60 bosons on Haldane's sphere at 2l = 17 with V₀ and V₂ repulsion

N = 60 bosons share the 18 orbitals of one Landau level on a sphere, a finite shell with l = 17/2. That is one flux quantum below the value 2l = (1/3) N − 2 of the Read–Rezayi ν = 3 state. With n_m the number of pairs of angular momentum 2l − m (m even), and Haldane's pseudopotentials V_m as coefficients,
H = n₀ + n₂.
Bound the ground-state energy E.

Bounds are rounded outwards (lower ones down, upper ones up), and the certificate's constant down. Gaps come from the printed numbers, and the shares of the excess are rounded to sum to 100%.

The 9 numbers n_m ≥ 0 sum to 1770. Spread evenly over the pair states they give 683.16, the mean energy of all 4.9×10¹⁶ states. The occupations 14 0 0 0 0 0 0 0 0 34 0 0 0 0 0 0 0 12 of the L_z orbitals give E ≤ 463.93. An unrestricted condensate (0.2 s) gives E ≤ 472.69. Gaps to the best upper bound are given as shares of the 219.23 gained below that mean.

Minimizing ⟨H⟩ over mean n_m, under conditions that every state obeys, bounds E from below. The rank-k density multipole has the square G_k = 60 + 2 Σ R_k(m) n_m ≥ 0, where the 6j symbol in R_k(m) = 18(−1)^m{17/2 17/2 17−m; 17/2 17/2 k} makes it a polynomial in x = (17 − m)(18 − m)/161.5 − 1: R₁ = x, R₂ = (969 x² + 6 x − 323)/640.
The G_k with k ≤ 1 leave the bound at the trivial 0.
With G₁ and G₂ alone, the minimum 223.25 has n₀ ≈ 223.25, n₄ ≈ 1164.45 and n₁₆ ≈ 382.29, where R₂ ≈ 0.716, −0.479, 0.963 and G₁ = G₂ = 0. Dually, with rounded multipliers, every V_m ≥ 0.1438 + 0.5912 R₁ + 0.4570 R₂, and Σ R_k n_m ≥ −30, so E ≥ 1770·0.1438 − 30·1.0482 ≥ 223.08.
With G₁, …, G₃ alone, the minimum 296.44 has n₀ ≈ 296.44, n₄ ≈ 930.95, n₁₀ ≈ 176.46 and n₁₂ ≈ 366.15, where R₃ ≈ 0.511, −0.205, 0.296, −0.117 and G₁ = G₂ = G₃ = 0. Dually, again with rounded multipliers, every V_m ≥ 0.1857 + 0.4591 R₁ + 0.4278 R₂ + 0.1903 R₃, so E ≥ 1770·0.1857 − 30·1.0772 ≥ 296.37.
With G₁, …, G₆ alone, the minimum 299.69 has n₀ ≈ 299.69, n₄ ≈ 911.16, n₁₀ ≈ 367.71, n₁₂ ≈ 89.20 and n₁₆ ≈ 102.23, where R₆ ≈ 0.092, −0.137, 0.079, −0.417, 0.740 and G₁ = G₂ = G₃ = G₆ = 0.
With G₁, …, G₈ alone, the minimum 358.68 has n₀ ≈ 358.68, n₄ ≈ 488.33, n₆ ≈ 456.57, n₈ ≈ 208.71, n₁₂ ≈ 59.33, n₁₄ ≈ 114.91 and n₁₆ ≈ 83.46, where R₈ ≈ 0.016, −0.103, 0.174, −0.300, −0.002, −0.416, 0.554 and G₁ = G₂ = G₅ = G₆ = G₇ = G₈ = 0.
Each row gives the bound, and the multipole that its minimum violates most, both from unrounded n_m.
conditions | E ≥ | gap | worst multipole | time
G_k, k ≤ 1 | 0.00 | 212% | G₂ = −1598 | <1 ms
G_k, k ≤ 2 | 223.25 | 110% | G₇ = −1189 | <1 ms
G_k, k ≤ 3 | 296.44 | 76% | G₇ = −453 | <1 ms
G_k, k ≤ 4 | 296.44 | 76% | G₇ = −453 | <1 ms
G_k, k ≤ 5 | 296.44 | 76% | G₇ = −453 | <1 ms
G_k, k ≤ 6 | 299.69 | 75% | G₇ = −842 | 1 ms
G_k, k ≤ 8 | 358.68 | 48% | all ≥ 0 | 1 ms

A rounded certificate for the full linear program subtracts
0.246 G₁ + 0.15 G₂ + 0.119 G₅ + 0.233 G₆ + 0.216 G₇ + 0.081 G₈
from H, leaving the constant −62.700000 and pair energies ≥ 0.237434. So E ≥ 1770·0.237434 − 62.700000 ≥ 357.55. The best trial state's excess of 106.38 over that sits, by unrounded values, in n₂ (28%), G₇ (16%), G₈ (16%), G₆ (13%), G₁ (9%) and G₂ (8%), with the other 10% in smaller terms. The unrounded certificate, which isn't printed, proves the stronger 358.68.

In all, 358.68 ≤ E ≤ 463.93, with the lower bound from the unrounded certificate.

The mean n_m at each optimum, and the structure factor from all the unrounded n_m (uncertified):
m | x | spread evenly | linear program | best trial
0 | 0.89 | 362.28 | 358.68 | 308.96
2 | 0.49 | 320.88 | 0 | 154.96
4 | 0.13 | 279.47 | 488.33 | 444.09
6 | −0.18 | 238.07 | 456.57 | 416.76
8 | −0.44 | 196.67 | 208.71 | 104.55
10 | −0.65 | 155.26 | 0 | 55.24
12 | −0.81 | 113.86 | 59.33 | 79.93
14 | −0.93 | 72.46 | 114.91 | 108.49
16 | −0.99 | 31.05 | 83.46 | 97.00
G_k/60 for k = 1, …, 12, linear program: 0, 0, 5.70, 16.34, 0, 0, 0, 0, 2.28, 4.74, 5.61, 7.03.
Best trial: 0.61, 0.98, 1.08, 13.28, 1.04, 1.00, 1.35, 3.46, 2.18, 4.21, 6.21, 7.25.

Adding ⟨H⟩ ≤ 463.93 and extremizing each quantity proves that every ground state has 250.87 ≤ ⟨n₀⟩ ≤ 463.93, ⟨n₂⟩ ≤ 213.06, 208.87 ≤ ⟨G₄⟩ ≤ 1270.72 and G₁ ≤ 397.8. As L(L + 1) = 80.75 G₁, its angular momentum is L ≤ 178, out of a possible 510.